Casimir bounds for a Heisenberg magnet in a field on a tree of five sites

Site i has spin sᵢ and spin vector Sᵢ (ħ = 1). Enclose the lowest eigenvalue E₀ of
  (a) H = S₁·S₂ + S₂·S₃ + S₂·S₄ + S₄·S₅ − 2Σᵢ Sᵢᶻ, with spin 1/2 on sites 1 and 3; 5/2 on sites 2, 4 and 5
  (b) H = 3S₁·S₂ + 3S₂·S₃ + 2S₂·S₄ + 3S₄·S₅ − Σᵢ Sᵢᶻ, with all spins 1/2

Bounds are rounded outwards (lower ones down, upper ones up). Percentages come from the rounded numbers as printed.

(a) Giving each term its own lowest eigenvalue, E₀ ≥ −38. Larger blocks can do better, and the addition of angular momenta solves some of them.

If the spins of two groups of sites add up to p ≥ q, the scalar product of their spin vectors is at least −q(p + 1). Two groups of sites whose spins add up to p and q have, at total spin S, a scalar product of at least [S(S+1) − p(p+1) − q(q+1)]/2. When a block's field μ equals one of its allowed values of S, S(S+1)/2 − μS is least there. Allowing single bonds to take shares of the field, write H as the sum of the left sides in
  2(−S₃ᶻ) ≥ −1
  (1/3)S₁·S₂ ≥ −(1/3)·(1/2)·(7/2) = −7/12
  (2/3)[S₁·S₂ − 3(S₁ + S₂)ᶻ] ≥ (2/3)[(12 − 3/4 − 35/4)/2 − 9] = −31/6
  S₂·S₃ ≥ −(1/2)·(7/2) = −7/4
  S₂·S₄ ≥ −(5/2)·(7/2) = −35/4
  S₄·S₅ − 2(S₄ + S₅)ᶻ ≥ (6 − 2·(35/4))/2 − 4 = −39/4
The shared terms add up: 1/3 + 2/3 = 1 for S₁·S₂; −(2/3)·3 = −2 for S₁ᶻ, S₂ᶻ; −1·2 = −2 for S₄ᶻ, S₅ᶻ. So E₀ ≥ −27.

Allowing stars (a site with some of its neighbours), write H as the sum of the left sides in
  (8/9)(−S₅ᶻ) ≥ −20/9
  (5/9)[S₄·S₅ − 2(S₄ + S₅)ᶻ] ≥ (5/9)[(6 − 2·(35/4))/2 − 4] = −65/12
  (4/9)[S₂·(S₁ + S₃) − (5/2)(S₁ + S₂ + S₃)ᶻ] ≥ (4/9)[(35/4 − 35/4 − 2)/2 − 25/4] = −29/9
  (1/9)S₂·(S₁ + S₃ + S₄) ≥ −(1/9)·(5/2)·(9/2) = −5/4
  (4/9)[S₂·(S₁ + S₃ + S₄) − 2(S₁ + S₂ + S₃ + S₄)ᶻ] ≥ (4/9)[(6 − 35/4 − 63/4)/2 − 4] = −53/9
  (4/9)S₄·(S₂ + S₅) ≥ −(4/9)·(5/2)·6 = −20/3
Here −8/9 − (5/9)·2 = −2 for S₅ᶻ; 5/9 + 4/9 = 1 for S₄·S₅; −(5/9)·2 − (4/9)·2 = −2 for S₄ᶻ; 4/9 + 1/9 + 4/9 = 1 for S₁·S₂, S₂·S₃; −(4/9)·(5/2) − (4/9)·2 = −2 for S₂ᶻ, S₁ᶻ, S₃ᶻ; 1/9 + 4/9 + 4/9 = 1 for S₂·S₄. So E₀ ≥ −74/3 ≥ −24.6667.

For an upper bound, take the state with
  S₁ + S₃ + S₄ (spin 7/2) and S₂ + S₅ (spin 5) coupled to spin 3/2 up, with scalar product −21 and ⟨S₁ᶻ⟩ = ⟨S₃ᶻ⟩ = −3/10, ⟨S₂ᶻ⟩ = ⟨S₅ᶻ⟩ = 9/5, ⟨S₄ᶻ⟩ = −3/2
In a group of sites at its largest spin p, Sᵢ acts as sᵢ/p times the group's spin, and an inner bond gives sᵢsⱼ. The moments follow from a rule: if spins p and q are coupled to total spin S with Sᶻ = S, the first has the mean z component [S(S+1) + p(p+1) − q(q+1)]/(2S + 2). This gives ⟨H⟩ = −3/2 − 3/2 − 15/2 − 15/2 − 2·(3/2) = −21.

Hence −24.6667 ≤ E₀ ≤ −21, a gap of 17% of the trial energy's depth below the spectrum's mean (at 0). Numerically (uncertified) E₀ ≈ −21.4951, so the lower bound has 86% of the slack.

(b) Term by term, E₀ ≥ −43/4.

Allowing single bonds to take shares of the field, write H as the sum of the left sides in
  −S₃ᶻ ≥ −1/2
  2S₁·S₂ ≥ −2·(1/2)·(3/2) = −3/2
  S₁·S₂ − (S₁ + S₂)ᶻ ≥ (2 − 2·(3/4))/2 − 1 = −3/4
  3S₂·S₃ ≥ −3·(1/2)·(3/2) = −9/4
  2S₂·S₄ ≥ −3/2
  2S₄·S₅ ≥ −3/2
  S₄·S₅ − (S₄ + S₅)ᶻ ≥ −3/4
Here 2 + 1 = 3 for S₁·S₂, S₄·S₅. So E₀ ≥ −35/4 = −8.75.

Allowing stars, write H as the sum of the left sides in
  2S₄·S₅ ≥ −3/2
  S₄·S₅ − (S₄ + S₅)ᶻ ≥ −3/4
  (1/3)S₂·(S₁ + S₃) ≥ −(1/3)·(1/2)·2 = −1/3
  (2/3)[S₂·(S₁ + S₃) − (3/2)(S₁ + S₂ + S₃)ᶻ] ≥ (2/3)[(15/4 − 3/4 − 2)/2 − 9/4] = −7/6
  2S₂·(S₁ + S₃ + S₄) ≥ −2·(1/2)·(5/2) = −5/2
Here 2 + 1 = 3 for S₄·S₅; 1/3 + 2/3 + 2 = 3 for S₁·S₂, S₂·S₃; −(2/3)·(3/2) = −1 for S₂ᶻ, S₁ᶻ, S₃ᶻ. So E₀ ≥ −25/4 = −6.25.

For an upper bound, take the state with
  S₁ + S₃ (spin 1) and S₂ coupled to spin 1/2 up, with scalar product −1 and ⟨S₁ᶻ⟩ = ⟨S₃ᶻ⟩ = 1/3, ⟨S₂ᶻ⟩ = −1/6
  the singlet S₄·S₅ = −3/4
A bond between separate factors of the state gives ⟨Sᵢᶻ⟩⟨Sⱼᶻ⟩. This gives ⟨H⟩ = 3·(−1/2) + 3·(−1/2) + 3·(−3/4) − 1/2 = −23/4 = −5.75.

Hence −6.25 ≤ E₀ ≤ −5.75, a gap of 8.7% of the trial energy's depth below the spectrum's mean (at 0). Numerically E₀ ≈ −5.8828, so the lower bound has 73% of the slack.